Delsarte–Yudin bounds for 88 pure states on ℂP⁵ with the frame potential (1 − r²)⁴

N = 88 pure states of a system with 6 levels act as classical particles. Unit vectors x and y have the distance r = √(1 − |⟨x,y⟩|²). The energy E sums (1 − r²)⁴ over all 3828 pairs, and E₀ is its minimum.

Bounds are rounded outwards (lower ones down, upper ones up). Gaps come from the printed bounds, and shares of the gap are rounded so that they add up.

With t = |⟨x,y⟩|², a pair has f(t) = t⁴. The zonal polynomials of ℂP⁵ are P₁ = (6t − 1)/5, P₂ = (28t² − 14t + 1)/15, P₃ = (120t³ − 108t² + 24t − 1)/35, P₄ = (495t⁴ − 660t³ + 270t² − 36t + 1)/70, … By the addition theorem, each structure factor S_k = 1 + (1/44) Σ_pairs P_k(t) is a sum of squares. For h = Σ c_k P_k,
E = 3872 c₀ − 44 h(1) + Σ_pairs (f − h) + 44 Σ_(k≥1) c_k S_k,
so E₀ ≥ 3872 c₀ − 44 h(1) if h ≤ f and c₁, c₂, … ≥ 0.

Where should h touch f? The uniform moments are ⟨t^j⟩ = 1/6, 1/21, 1/56, … If S₁ to S_m vanished, a particle's 87 partners would have Σ t^j = 88⟨t^j⟩ − 1 = 41/3, 67/21, 4/7, … up to j = m. Rule m, the Gauss or Radau quadrature for these sums, puts w partners at each root t of a polynomial. As f's derivatives are nonnegative, its Hermite interpolant there is an h ≤ f. Each has c_k ≥ 0, and proves E₀ ≥ 44 Σ w f. The last column is the rule's own 1 + Σ w P_(m+1)(t), which no real configuration can make negative. All entries are calculated from the unrounded t and w.
m | polynomial | t (w) | f(t) | lower bound | S_(m+1)
1 | 261t − 41 | 0.157 (87) | 0.0006089 | 2.33 | −1.9
2 | t(287t − 67) | 0 (28.46), 0.233 (58.54) | 0, 0.002970 | 7.650 | 0.59
At m = 3, 728t² − 49t − 19 has a root outside (0, 1). Rule 2 has S₄ = 1.7, S₅ = 0.52, S₆ = 1.2, S₇ = 0.97, S₈ = 1.0, and nothing negative up to k = 14, so by duality those degrees add nothing.

For an explicit h of degree 2, round the nodes to 0, 0.23, 0.23 (doubled where h is tangent). Calculated unrounded and shown to 6 decimals, f's divided differences are
order 0: 0, 0.002798, 0.002798
order 1: 0.012167, 0.048668
order 2: 0.1587
h = 0.012167t + 0.1587t(t − 0.23)
= −0.024334t + 0.1587t²
= 0.003501 + 0.045847 P₁ + 0.085018 P₂.
Here f − h = t(t − 0.23)² f⁽³⁾(ξ)/6 ≥ 0, h(1) = 0.134366 and E₀ ≥ 7.64.

The best of 1000 numerical descents has, numerically, 6 kinds of site (54 + 9 + 9 + 9 + 6 + 1), with t from 0 to 0.316. Its verified energy gives 7.650 ≤ E₀ ≤ 8.236. Relative to the upper bound, the gap is 72% at degree 1 and 7.1% at 2.

Of the remaining gap of 0.586, Σ (f − h) supplies 49.6% (all shares are uncertified, and from unrounded values). Here the trial's pairs are assigned to the relaxed optimum's nearest shell in t:
r | partners, relaxed | partners, trial | share of gap
0.876 | 58.5 | 58.02 | 39.1%
1.000 | 28.5 | 28.98 | 10.5%
The S_k supply 50.4%. Forbidding P_k at degree 2 adds the last column to the relative gap. A 0 means zero within the solvers' tolerance.
k | c_k | relaxed S_k | trial S_k | share of gap | loss
1 | 0.0469 | 0 | 0.034 | 12.2% | 93%
2 | 0.0876 | 0 | 0.058 | 38.2% | 65%

No slack term can exceed the gap, so a ground state has every r ≥ 0.28 (by interval bounds on the last f − h; the trial's least is 0.827) and S₁ ≤ 0.586/(44c₁) ≤ 0.29.